Bounds on the magnetization of the ionic Hubbard model on a chain with four-rings and four sites per cell at n = 3/4

Spin-½ electrons move on an infinite one-dimensional lattice with sites A, B, C and D in each cell. Each cell's bonds, with the far end's cell offset in brackets, are of three types:
  α: A–B, A–C
  β: B–D, C–D
  γ: C–D(1), D–B(1)
Coordination numbers are 2 for A, 3 for B and C, and 4 for D.

  H = −Σ_bonds t T_ij + Σ_sites [U d_i + ε n_i],

with T_ij = Σ_σ (c†_iσ c_jσ + h.c.), n_i = n_i↑ + n_i↓ and d_i = n_i↑ n_i↓. Here t = 1 and U = 6; ε = −3 on A and D; ε = 3 on B and C. There are n = 3/4 electrons per site, or 3 per cell. Let m be twice the total Sᶻ per site, and e(m) the lowest energy per site at that m. How large can m be in a ground state, with and without a field term −b m?

Bounds are rounded outwards (lower ones down, upper ones up), and the lines' intercepts down. Percentages come from the printed numbers, and the percentage of saturation is rounded up.

Lower bounds come from Anderson's argument. In a symmetry-averaged state equivalent terms have equal means, so one cell of H − μ Σ n_i − 2bSᶻ has the same mean as any cluster operator h with the same total coefficient for each type of term. That mean is at least the lowest level of h over all particle numbers. The equivalent sites are B ~ C. The coefficients are optimized on the sites A0 C0 D0 B1, and then on C0 D0 A1 B1 C1 D1 B2, there with T_ij and S_i·S_j allowed on further pairs (S_i the spin at i), in 4 s a point. Sites are named by position, so B1 is site B of cell 1. Upper bounds are from matrix-product states of bond dimension up to 56. The gap between the two is given relative to the energy 0.859 that the lowest trial state gains over uncorrelated sites, filled at random so as to minimize just the on-site terms. These have energy −0.750.

At m = 1/12, with sites numbered from 1 as listed, the coefficients on four sites, at μ = 0 and b = 0.01, round to
  h = −2 T_12 − 2 T_23 − 2 T_34 + 6 d_1 + 7.88 d_2 + 4.12 d_4 + 6 d_3 − 3 n_1 + 3.31 n_2 + 2.69 n_4 − 3 n_3 − 0.02 Sᶻ_1 − 0.16 Sᶻ_2 + 0.12 Sᶻ_4 − 0.02 Sᶻ_3.
With 0, 1, 2, … electrons the lowest levels are about 0.00, −4.41, −7.91, −8.342, −7.00, −2.53, 3.73, 11.82, 24.00. The proved minimum gives e ≥ [−8.3416 + 0.01 × 1/3]/4 ≥ −2.085. A separate certificate, not shown, has less rounded coefficients, and its own minimum over all particle numbers gives −2.084.

At m = 7/12, the coefficients on four sites, at μ = 1.38 and b = 1.99, round to
  h = −2 T_12 − 2 T_23 − 2 T_34 + 6 d_1 + 8.7 d_2 + 3.3 d_4 + 6 d_3 − 4.38 n_1 + 1.7 n_2 + 1.54 n_4 − 4.38 n_3 − 3.98 Sᶻ_1 − 4.67 Sᶻ_2 − 3.29 Sᶻ_4 − 3.98 Sᶻ_3.
The levels are about 0.00, −7.80, −14.41, −14.469, −14.00, −11.31, −8.00, −0.60, 12.96. The proved minimum gives e ≥ [−14.4690 + 1.38 × 3 + 1.99 × 7/3]/4 ≥ −1.422.

The table's other lower bounds, including all those on 7 sites, come from separate certificates that are not shown. Unless stated otherwise, what follows uses the better lower bound in each row. Full polarization is m = 3/4. Each certificate holds at every m, as a line of slope b below e(m).
m | lower bound, 4 sites | lower bound, 7 sites | upper bound | gap | the better bound's line
0 | −2.085 | −1.679 | −1.606 | 8.5% | −1.679
1/12 | −2.084 | −1.679 | −1.606 | 8.5% | −1.679
1/4 | −2.082 | −1.669 | −1.609 | 7.0% | −1.783 + 0.454m
5/12 | −1.753 | −1.510 | −1.435 | 8.7% | −2.027 + 1.24m
1/2 | −1.587 | −1.388 | −1.329 | 6.9% | −2.221 + 1.665m
7/12 | −1.422 | −1.248 | −1.210 | 4.4% | −2.235 + 1.692m
3/4 | −1.090 | −0.961 | −0.948 | 1.5% | –
At full polarization any large enough b will do, so no line is listed.

Without a field, no line may lie above a trial energy at the ground state's m. Here the state with m = 1/4 reaches −1.609, so m ≤ (−1.609 + 2.027)/1.24 ≤ 0.34. That is 46% of saturation at most. By convexity and spin reversal e(0) is the minimum, so full polarization costs at least −0.961 + 1.609 = 0.648 and at most −0.948 + 1.679 = 0.731 per site. To beat the state with m = 7/12, saturation needs b ≥ (−0.961 + 1.210)/(1/6) ≥ 1.494.

In a field, m minimizes e − bm. A line a + sm and a trial value Φ of e − bm then require a + (s − b)m ≤ Φ.
  At b = 0.3 the state with m = 1/4 reaches −1.684, so m ≥ (−1.684 + 1.679)/(0 − 0.3) ≥ 0.01 and m ≤ (−1.684 + 2.027)/(1.24 − 0.3) ≤ 0.37.
  At b = 0.7 the state with m = 1/4 reaches −1.784, so m ≥ (−1.784 + 1.679)/(0 − 0.7) ≥ 0.15 and m ≤ (−1.784 + 2.027)/(1.24 − 0.7) ≤ 0.45.
  At b = 1 the state with m = 1/4 reaches −1.859, so m ≥ (−1.859 + 1.679)/(0 − 1) ≥ 0.18 and m ≤ (−1.859 + 2.235)/(1.692 − 1) ≤ 0.55.
  At b = 1.4 the state with m = 1/2 reaches −2.029, so m ≥ (−2.029 + 1.783)/(0.454 − 1.4) ≥ 0.26 and m ≤ (−2.029 + 2.235)/(1.692 − 1.4) ≤ 0.71.

Convexity also brackets the field that holds a given m between chords (lower limits under 0.01 are left out):
  m = 1/12: b ≤ (−1.609 + 1.679)/(1/6) ≤ 0.42
  m = 1/4: b ≤ (−1.329 + 1.669)/0.25 ≤ 1.36
  m = 5/12: b ≥ (−1.510 + 1.609)/(1/6) ≥ 0.59 and b ≤ (−0.948 + 1.510)/(1/3) ≤ 1.69
  m = 1/2: b ≥ (−1.388 + 1.609)/0.25 ≥ 0.88 and b ≤ (−0.948 + 1.388)/0.25 ≤ 1.76
  m = 7/12: b ≥ (−1.248 + 1.435)/(1/6) ≥ 1.12 and b ≤ (−0.948 + 1.248)/(1/6) ≤ 1.80